An electron in a layer with an electric field and a magnetic field: hypervirial bounds

In effective atomic units, H = −½ d²/dz² + 2z + 2(z − 0.5)² acts in the 1D continuum region 0 < z < 2, with ψ = 0 on both walls. The electric force is 2, towards the left wall. A magnetic field B = 2 lies in the plane of the walls, and the momentum along them centres its parabola at z = 0.5. Use moments of the density to locate E, the lowest level, and its force on the wall at z = R = 2, meaning −∂E/∂R at fixed potential.

Bounds, including intermediate ones, are rounded outwards (lower ones down, upper ones up), and the e at which the search starts is rounded down. Gaps come from the printed numbers.

With z = 2x and e = 8E, u = ψ obeys −u″ + Qu = eu, where Q = 4 + 64x². Let ∫u² dx = 1 and w = u′(1)². For g(0) = 0, the commutator with g∂ + ∂g gives ⟨Dg⟩ = g(1)w, where Dg = ½g‴ + 2(e − Q)g′ − Q′g. So
  g = x: w = 2e − 8 − 256⟨x²⟩
  g = x²: w = 4e⟨x⟩ − 16⟨x⟩ − 384⟨x³⟩
  g = x³: w = 6e⟨x²⟩ + 3 − 24⟨x²⟩ − 512⟨x⁴⟩
  g = x⁴: w = 8e⟨x³⟩ + 12⟨x⟩ − 32⟨x³⟩ − 640⟨x⁵⟩
  g = x⁵: w = 10e⟨x⁴⟩ + 30⟨x²⟩ − 40⟨x⁴⟩ − 768⟨x⁶⟩
  g = x⁶: w = 12e⟨x⁵⟩ + 60⟨x³⟩ − 48⟨x⁵⟩ − 896⟨x⁷⟩
  g = x⁷: w = 14e⟨x⁶⟩ + 105⟨x⁴⟩ − 56⟨x⁶⟩ − 1024⟨x⁸⟩
  g = x⁸: w = 16e⟨x⁷⟩ + 168⟨x⁵⟩ − 64⟨x⁷⟩ − 1152⟨x⁹⟩
If Dg > 0 inside and g(1) ≤ 0, the two sides have opposite signs, so no level has that e. Dg is linear in e, so checking two energies excludes all between. The windows below are placed knowing the levels, from local-energy bounds.

Since 0.5 + 2z² ≥ 0.5, and the lowest level without it is at least 1.233, E ≥ 1.733. The search therefore starts at e = 13.

g = 2x − 13x² + 22x³ − 12x⁴ has g(1) = −1 and
  Dg = e(4 − 52x + 132x² − 96x³) + 50 + 64x − 1040x² + 5376x³ − 11264x⁴ + 7680x⁵.
At e = 13 that is 102 − 612x + 676x² + 4128x³ − 11264x⁴ + 7680x⁵, which stays above 3.7 on 0 < x < 1, coming closest near x = 0.66.
At e = 20 that is 130 − 976x + 1600x² + 3456x³ − 11264x⁴ + 7680x⁵, which stays above 0.81 on 0 < x < 1, coming closest near x = 0.67.
This excludes 13 ≤ e ≤ 20.

g = 2x − 7x² − 21x³ + 89x⁴ − 103x⁵ + 39x⁶ has g(1) = −1 and
  Dg = e(4 − 28x − 126x² + 712x³ − 1030x⁴ + 468x⁵) − 79 + 1180x − 3098x² + 2180x³ + 14872x⁴ − 58832x⁵ + 79104x⁶ − 34944x⁷.
At e = 20 that is 1 + 620x − 5618x² + 16420x³ − 5728x⁴ − 49472x⁵ + 79104x⁶ − 34944x⁷, which stays above 0.9 on 0 < x < 1, coming closest near x = 0.
At e = 22 that is 9 + 564x − 5870x² + 17844x³ − 7788x⁴ − 48536x⁵ + 79104x⁶ − 34944x⁷, which stays above 0.42 on 0 < x < 1, coming closest near x = 0.28.
This excludes 20 ≤ e ≤ 22.

g = x − 75x² + 352x³ − 208x⁴ − 1360x⁵ + 2958x⁶ − 2328x⁷ + 660x⁸ has g(1) = 0 and
  Dg = e(2 − 300x + 2112x² − 1664x³ − 13600x⁴ + 35496x⁵ − 32592x⁶ + 10560x⁷) + 1048 − 1296x − 49504x² + 212936x³ − 370264x⁴ + 102016x⁵ + 1174848x⁶ − 2692608x⁷ + 2383872x⁸ − 760320x⁹.
At e = 37 that is 1122 − 12396x + 28640x² + 151368x³ − 873464x⁴ + 1415368x⁵ − 31056x⁶ − 2301888x⁷ + 2383872x⁸ − 760320x⁹, which stays above 1.9 on 0 < x < 1, coming closest near x = 0.50.
At e = 45 that is 1138 − 14796x + 45536x² + 138056x³ − 982264x⁴ + 1699336x⁵ − 291792x⁶ − 2217408x⁷ + 2383872x⁸ − 760320x⁹, which stays above 2.7 on 0 < x < 1, coming closest near x = 0.59.
This excludes 37 ≤ e ≤ 45.

Local-energy bounds show that the lowest level is the only one between e = 22 and 37, with the next Δ ≈ 36.3 higher. For each degree of g, linear programs extend chains of excluded windows inwards from those two values until the steps become small, each aimed part of the way to the known level and checked exactly. On what is left, any g with g(1) = 1 puts w between the extremes of Dg.
degree | new windows | e ≥ | e ≤ | gap/Δ | w ≥ | w ≤ | seconds
4 | 0 | 22 | 37 | 0.41 | 0 | 12 | 0.05
6 | 3 | 24 | 37 | 0.36 | 0.0 | 7.2 | 0.1
8 | 9 | 26.0 | 30.0 | 0.11 | 0.0 | 3.8 | 0.2
10 | 11 | 27.8 | 29.1 | 0.036 | 2.07 | 3.00 | 0.3
12 | 13 | 28.172 | 28.244 | 0.0020 | 2.645 | 2.741 | 0.4
14 | 10 | 28.2133 | 28.2185 | 1.4e-4 | 2.7075 | 2.7147 | 0.4
16 | 10 | 28.21568 | 28.21601 | 9.1e-6 | 2.71166 | 2.71240 | 0.6
The best of these give 3.526960 ≤ E ≤ 3.527002, and the force w/(2R³) = w/16 lies between 0.169478 and 0.169525.

The eigenfunction has e ≈ 28.216, ⟨x⟩ ≈ 0.3908 and ⟨x²⟩ ≈ 0.1786 (uncertified), so the first relation reads w ≈ 56.432 − 8.000 − 45.722 ≈ 2.71.